Completing the square for H₆⁵⁺ as a triangle with spokes

Nuclei 1–3 (charge 1) are at height z = 0, 0.6 from the z axis, at azimuths 0°, 120° and 240°; nuclei 4–6 (charge 1) are at height z = 0, 1.8 from the z axis, at azimuths 0°, 120° and 240°. They are held fixed. An electron in ℝ³, at distances r₁, …, r₆ from them, has H = −½Δ − 1/r₁ − … − 1/r₆ in atomic units. We bound its ground energy E from below by an inequality that holds point by point.

Bounds are rounded outwards (lower ones down, upper ones up). Gaps, and the percentages of them closed, come from the printed numbers.

For any real vector field F, ‖∇ψ + Fψ‖² ≥ 0 shows that E is at least the infimum of W = V + ½div F − ½|F|², V being H's potential. With unit vectors uᵢ pointing away from the nuclei, div uᵢ = 2/rᵢ. So F = u₁ + u₂ + u₃ + u₄ + u₅ + u₆ cancels V exactly, but reaches |F| = 6 far away and proves only E ≥ −18.

The point group D₃h makes the sites within {1–3} and {4–6} equivalent. The distances are
site | to 1 | to 2 | to 3 | to 4 | to 5 | to 6
1 | 0 | 1.04 | 1.04 | 1.2 | 2.16 | 2.16
4 | 1.2 | 2.16 | 2.16 | 0 | 3.12 | 3.12

Keep those cusps but let F = Σ fᵢuᵢ weaken with tᵢ = rᵢ/(rᵢ + 1.5). Then V + ½div F = Σ [(fᵢ − Zᵢ)/rᵢ + ½uᵢ·∇fᵢ], Zᵢ being the charges. Tuning the coefficients, and then searching among round ones nearby, gives
f₁ = 1 − 2.8t₁ + 0.3t₁² + 2.8t₁(t₂+t₃) + t₁t₄ + 1.3t₁(t₅+t₆),
f₄ = 1 − 2.2t₄ − 4t₄² − 0.4t₄t₁ − 1.2t₄(t₂+t₃) + 0.6t₄(t₅+t₆),
and the others by symmetry. Far away every t is 1, so Σ fᵢ = 3×7.7 + 3×(−6.8) = 2.7 and W = −3.645. At some nearer points, in floating point, with W from the two rounded columns before it:
point | all tᵢ | all fᵢ | V + ½div F | ½F² | W
centroid | 0.29 0.29 0.29 0.55 0.55 0.55 | 1.24 1.24 1.24 −1.47 −1.47 −1.47 | −4.082 | 0.000 | −4.082
midway 1–2 | 0.26 0.26 0.38 0.53 0.53 0.58 | 1.26 1.26 1.26 −1.37 −1.37 −1.72 | −3.891 | 0.139 | −4.030
midway 1–4 | 0.29 0.51 0.51 0.29 0.64 0.64 | 1.60 1.73 1.73 −0.12 −2.40 −2.40 | −3.239 | 0.651 | −3.890
midway 1–5 | 0.42 0.17 0.47 0.58 0.42 0.62 | 1.43 1.29 1.42 −1.82 −0.79 −2.09 | −3.080 | 1.125 | −4.205
midway 4–5 | 0.35 0.35 0.50 0.51 0.51 0.64 | 1.58 1.58 1.63 −1.40 −1.40 −2.34 | −2.868 | 1.415 | −4.283
At a nucleus W stays finite, but can depend on the direction of approach: −4.17 ± 0.14 at 1 and −4.15 ± 0.03 at 4. The lowest value that a search finds is −4.327, at the distances 0.50, 1.1, 1.1, 1.4, 2.2, 2.2 from the nuclei. Points prove nothing between them, so interval arithmetic covers space, up to symmetry, with about 200000 boxes, and proves W ≥ −4.33 in all of them and beyond. Hence E ≥ −4.33.

W is concave in the coefficients, so tuning them is a convex problem. The proved floors below come from unrounded coefficients, tuned with a penalty on their size and a margin far away to spare boxes; the last column is the optimum without those, on sample points and uncertified. If ten million boxes give no proof, the penalty is raised, and the table counts only the last try. Gaps are measured from the top of −4.1867 ≤ E ≤ −4.1851, which 19 Sturmian shells give in 1.8 s.
terms in fᵢ | coefficients | E ≥ | gap/(−E) | boxes | time | optimum
tᵢ | 2 | −5.42 | 30% | 5000 | 0.5 s | −5.40
up to tᵢ² | 4 | −4.88 | 17% | 5000 | 0.3 s | −4.86
up to tᵢ⁴ | 8 | −4.56 | 9.0% | 600000 | 1.8 s | −4.53
up to tᵢ², tᵢtⱼ | 10 | −4.283 | 2.3% | 700000 | 6.3 s | −4.279
up to tᵢ³, tᵢtⱼ | 12 | −4.244 | 1.4% | 1000000 | 13 s | −4.242
up to tᵢ⁴, tᵢtⱼ, tᵢ²tⱼ, tᵢtⱼ² | 26 | −4.206 | 0.50% | 7000000 | 49 s | −4.195

From the optimum −4.86, two more powers of tᵢ close 49% of the gap, and the products tᵢtⱼ instead close 86%. Leaving out one product and its symmetric partners lowers the optimum −4.279 to −4.299 for t₁t₂ (1.04 apart), but widens the fourth row's optimal gap by under a fifth for t₁t₄ (1.2 apart), t₁t₅ (2.16 apart) or t₄t₅ (3.12 apart).